A two-electron GaN quantum dot in a magnetic field

Two electrons move in a continuous plane with ħω₀ = 10 meV of parabolic confinement and a perpendicular field of 4 T. GaN is modelled by one band with m* = 0.2, dielectric constant 9.5 and |g*| = 2, taking 1 hartree = 27211.4 meV and μ_B = 0.057884 meV/T as exact. Is the ground state a singlet or a triplet?

Bounds on ε, on energies and on the fields at which levels change order are rounded outwards (lower ones down, upper ones up). Percentages come from the printed bounds.

In meV, ½ħω_c = 0.057884 × 4/0.2 = 1.15768, ħω = √(10² + 1.15768²) = 10.0668, and the effective hartree is 27211.4 × 0.2/9.5² = 60.3023. So the relative motion is p² + r²/4 + λ/r with λ = √(60.3023/10.0668) = 2.44749. If λ/r raises its lowest level of angular momentum m by ε, the energy is 10.0668(2 + m + ε) − 1.15768m, less 2 × 0.057884 × 4 = 0.46307 for the triplets of odd m. Only m ≥ 0 can win.

In the free state, Bazley gives ε ≥ min(λ/⟨r⟩, 2), and first order ε ≤ λ⟨r⟩/(2m + 1). The tangent 1/r ≥ 3/2a − r²/2a³ leaves an oscillator.
m | ⟨r⟩ | Bazley | a | tangent | first order
0 | √(π/2) | 1.952 | 1.9 | 1.9322 + 1(√0.2863 − 1), so 1.467 | 3.068
1 | (3/2)√(π/2) | 1.301 | 2.3 | 1.5962 + 2(√0.5977 − 1), so 1.142 | 1.534
2 | (15/8)√(π/2) | 1.041 | 2.6 | 1.4120 + 3(√0.7215 − 1), so 0.960 | 1.151

Now let f be that state times n powers of r. Rayleigh–Ritz gives upper bounds, and the inner projection λ/r ≥ λ|g⟩⟨g|r|g⟩⁻¹⟨g|, on the functions g = (free Hamiltonian − energy)f, gives lower ones.
m | at λ = 0 | simple bounds | n = 8
0 | 20.134 | [39.783, 51.019] | [40.25508, 40.25509]
1 | 28.580 | [41.676, 44.023] | [42.39280, 42.39281]
2 | 37.952 | [48.431, 49.539] | [48.92237, 48.92238]
The tangent at a = 3 puts m = 3 above 54.884 even with the Zeeman term, and rises by about 8.0 for each further m. So the ground state is the m = 0 singlet, with the m = 1 triplet 2.13771 to 2.13773 meV higher. Of the listed m, the simple bounds would leave m = 0 and 1 open.

The first five m have these energies at other fields, where a higher m may lie lower.
B (T) | ħω | λ | m = 0 | m = 1 | m = 2 | m = 3 | m = 4
0 | √(100 + 0²) = 10.00 | 2.456 | [40.036, 40.037] | [43.762, 43.763] | [50.932, 50.933] | [59.304, 59.305] | [68.225, 68.226]
1 | √(100 + 0.28942²) = 10.004 | 2.455 | [40.050, 40.051] | [43.373, 43.374] | [50.372, 50.373] | [58.343, 58.344] | [67.094, 67.095]
2 | √(100 + 0.57884²) = 10.017 | 2.454 | [40.091, 40.092] | [43.015, 43.016] | [49.851, 49.852] | [57.427, 57.428] | [66.017, 66.018]
6 | √(100 + 1.737²) = 10.15 | 2.437 | [40.525, 40.526] | [41.893, 41.894] | [48.143, 48.144] | [54.219, 54.220] | [62.240, 62.241]
8 | √(100 + 2.315²) = 10.26 | 2.424 | [40.899, 40.900] | [41.513, 41.514] | [47.510, 47.511] | [52.880, 52.881] | [60.661, 60.662]
12 | √(100 + 3.4730²) = 10.586 | 2.387 | [41.943, 41.944] | [41.094, 41.095] | [46.661, 46.662] | [50.702, 50.703] | [58.091, 58.092]

These selected pairs of levels provably change order:
m | n | between (T) | width/upper end | time
0 and 1 | 2 | 8.81 and 9.73 | 9.5% | 0.27 s
0 and 1 | 3 | 9.65848 and 9.65894 | 0.0048% | 0.24 s
0 and 1 | 4 | 9.65881 and 9.65883 | 0.00021% | 0.21 s
1 and 3 | 8 | 49.78593 and 49.78594 | 2.0×10⁻⁵% | 0.26 s